One electron on the bare nuclei of C₄H₈O (SMILES C=CC(C)O)

The 13 nuclei of C₄H₈O are fixed by this idealized Z-matrix, in bohr and degrees:
C1
C2 C1 2.55
C3 C2 2.85 C1 125
C4 C3 2.9 C2 112 C1 −115
O5 C3 2.7 C2 107 C1 125
H6 C1 2.05 C2 122 C3 0
H7 C1 2.05 C2 121 C3 180
H8 C2 2.05 C1 119 H6 180
H9 C3 2.05 C2 111 C1 10
H10 C4 2.05 C3 110 C2 180
H11 C4 2.05 C3 111 C2 60
H12 C4 2.05 C3 111 C2 −60
H13 O5 1.85 C3 107 C2 −175
One nonrelativistic electron in ℝ³ has H = −½Δ − Σ Zᵢ/rᵢ in atomic units. We enclose the deepest levels of this ion, C₄H₈O³⁹⁺.

Bounds are rounded outwards (lower ones down, upper ones up). Percentages come from the printed numbers.

Near a nucleus Z, the other 12 attract by Φ + U₁ + U₂ + …, where the multipole Uₗ has the angular mean square (Mₗrˡ)²/(2l+1), so M₁ is the field. Its 1s level should be near e = −Z²/2 − Φ. Distances are shown rounded, but all sums use them unrounded.
C1: Φ = 6/2.55 + 6/4.79 + 6/6.74 + 8/6.58 + 2×1/2.05 + 1/3.97 + 1/5.06 + 1/8.44 + 1/6.65 + 1/7.54 + 1/8.06 ≈ 7.662, so e ≈ −25.662. The fields, 0.92 from C2, 0.26 from C3, 0.24 from H6, 0.24 from H7 and 8 more, combine to M₁ = 1.34; M₂ = 0.458 and M₃ = 0.213.
C2: Φ = 6/2.55 + 6/2.85 + 6/4.77 + 8/4.46 + 1/4.03 + 1/4.01 + 1/2.05 + 1/4.06 + 1/6.53 + 2×1/5.26 + 1/6.06 ≈ 9.439, so e ≈ −27.439. The fields, 0.92 from C1, 0.74 from C3, 0.40 from O5, 0.26 from C4 and 8 more, combine to M₁ = 0.850; M₂ = 0.522 and M₃ = 0.241.
C3: Φ = 6/4.79 + 6/2.85 + 6/2.9 + 8/2.7 + 1/5.30 + 1/6.65 + 1/4.18 + 1/2.05 + 1/4.08 + 2×1/4.11 + 1/3.69 ≈ 10.458, so e ≈ −28.458. The fields, 1.1 from O5, 0.74 from C2, 0.71 from C4, 0.26 from C1 and 8 more, combine to M₁ = 0.722; M₂ = 0.259 and M₃ = 0.300.
C4: Φ = 6/6.74 + 6/4.77 + 6/2.9 + 8/4.57 + 1/7.29 + 1/8.42 + 1/5.46 + 1/4.11 + 3×1/2.05 + 1/4.90 ≈ 8.316, so e ≈ −26.316. The fields, 0.71 from C3, 0.38 from O5, 0.26 from C2, 0.24 from H10 and 8 more, combine to M₁ = 1.24; M₂ = 0.241 and M₃ = 0.194.
O5: Φ = 6/6.58 + 6/4.46 + 6/2.7 + 6/4.57 + 1/7.26 + 1/8.20 + 1/5.02 + 1/3.81 + 1/5.08 + 1/6.36 + 1/5.06 + 1/1.85 ≈ 7.604, so e ≈ −39.604. The fields, 0.82 from C3, 0.30 from C2, 0.29 from H13, 0.29 from C4 and 8 more, combine to M₁ = 1.50; M₂ = 0.378 and M₃ = 0.165.

Cutting space into disjoint balls and their exterior, with Neumann conditions, lowers every level. For a nucleus alone in a ball of radius d, the slopes of hydrogen's regular s and p solutions at Zd give floors, in units of Z²: O (d = 1) has its first two levels above −0.501×64 and −0.159×64; C (d = 0.9) has its first two levels above −0.504×36 and −0.183×36; H (d = 0.6) has no level under −2.557. In C3's ball the others attract by at most Σ Z/(distance − 0.9) ≈ 6/3.89 + 6/1.95 + 6/2 + 8/1.8 + 1/4.40 + 1/5.75 + 1/3.28 + 1/1.15 + 1/3.18 + 2×1/3.21 + 1/2.79, which rounds up to 15.0. The exterior's potential is harmonic, so it is lowest on some ball's surface. For each ball, here are that attraction, the floors under its first two levels, and the floor under the potential on its surface.
ball | others | first | second | surface
C1 | 10.6 | −28.8 | −17.2 | −17.3
C2 | 13.2 | −31.4 | −19.8 | −19.9
C3 | 15.0 | −33.2 | −21.6 | −21.7
C4 | 11.5 | −29.7 | −18.1 | −18.2
O5 | 10.8 | −42.9 | −21.0 | −18.8
H9 (the worst H) | 13.0 | −15.6 | – | −14.7
So at most 5 levels lie under ρ = −21.7, set by C3's surface, and the ground energy is at least −42.9, against −800 for the united atom.

With that count, Temple's lower bound lies about σ²/(−21.7 − e) under the energy of a trial function with variance σ². A plain 1s has σ² ≈ M₁²/Z² + 9M₂²/2Z⁴ + 45M₃²/Z⁶. The factor 1 + Σ Uₗ(1/(lZ²) + r/((l+1)Z)), over l ≤ L, cancels those multipoles and gains about 9M₁²/4Z⁴ + 15M₂²/2Z⁶ + 525M₃²/8Z⁸.
C1: σ² ≈ 1.34²/36 + 0.458²/288 + 0.213²/1037 ≈ 0.051, and with every remainder bounded it is at most 0.052, costing 0.052/3.96 = 0.013. Polarizing gains 0.0031 + 3.4×10⁻⁵ + 1.8×10⁻⁶, and leaves σ² ≤ 0.0013, 0.00018, 0.00012 for L = 1, 2, 3.
C2: σ² ≈ 0.850²/36 + 0.522²/288 + 0.241²/1037 ≈ 0.021, and with every remainder bounded it is at most 0.022, costing 0.022/5.74 = 0.0038. Polarizing gains 0.0013 + 4.4×10⁻⁵ + 2.3×10⁻⁶, and leaves σ² ≤ 0.0011, 9.6×10⁻⁵, 2.4×10⁻⁵ for L = 1, 2, 3.
C3: σ² ≈ 0.722²/36 + 0.259²/288 + 0.300²/1037 ≈ 0.015, and with every remainder bounded it is at most 0.015, costing 0.015/6.76 = 0.0022. Polarizing gains 0.00091 + 1.1×10⁻⁵ + 3.5×10⁻⁶, and leaves σ² ≤ 0.00034, 0.00013, 1.7×10⁻⁵ for L = 1, 2, 3.
C4: σ² ≈ 1.24²/36 + 0.241²/288 + 0.194²/1037 ≈ 0.043, and with every remainder bounded it is at most 0.044, costing 0.044/4.62 = 0.0095. Polarizing gains 0.0027 + 9.3×10⁻⁶ + 1.5×10⁻⁶, and leaves σ² ≤ 0.00049, 0.00013, 8.1×10⁻⁵ for L = 1, 2, 3.
O5: σ² ≈ 1.50²/64 + 0.378²/910 + 0.165²/5825 ≈ 0.035, and with every remainder bounded it is at most 0.036, costing 0.036/17.9 = 0.0020. Polarizing gains 0.0012 + 4.1×10⁻⁶ + 1.1×10⁻⁷, and leaves σ² ≤ 0.00023, 1.9×10⁻⁵, 1.3×10⁻⁵ for L = 1, 2, 3.

Lehmann's method treats the 5 functions together: if (H−λ)(H−ρ) is negative on the span of m of them, m levels lie between λ and ρ. Terms between sites are bounded by Cauchy–Schwarz. This and Ritz's upper bounds take 0.6 s of interval arithmetic. The table has each level's enclosure without polarization, its widths before rounding as L grows, and the best enclosure.
level | near | L=0 | widths at L=1, 2, 3 | best | width/Φ
1 | O5 | [−39.6064, −39.6043] | 1×10⁻⁵, 1×10⁻⁶, 6×10⁻⁷ | [−39.6055803, −39.6055796] | 9×10⁻⁶%
2 | C3 | [−28.4603, −28.4580] | 5×10⁻⁵, 2×10⁻⁵, 3×10⁻⁶ | [−28.458942, −28.458938] | 4×10⁻⁵%
3 | C2 | [−27.4427, −27.4389] | 0.0002, 2×10⁻⁵, 5×10⁻⁶ | [−27.440271, −27.440265] | 6×10⁻⁵%
4 | C4 | [−26.3252, −26.3157] | 0.0001, 3×10⁻⁵, 2×10⁻⁵ | [−26.31843, −26.31840] | 0.0004%
5 | C1 | [−25.675, −25.661] | 0.0003, 4×10⁻⁵, 3×10⁻⁵ | [−25.66486, −25.66482] | 0.0005%

The C levels spread over at least 2.79, from C3 up to C1. To more digits C1's e is in [−25.6616407, −25.6616406], so level 5 lies between 0.00317 and 0.00322 below it. The balls' −42.9 was 8.3% too low.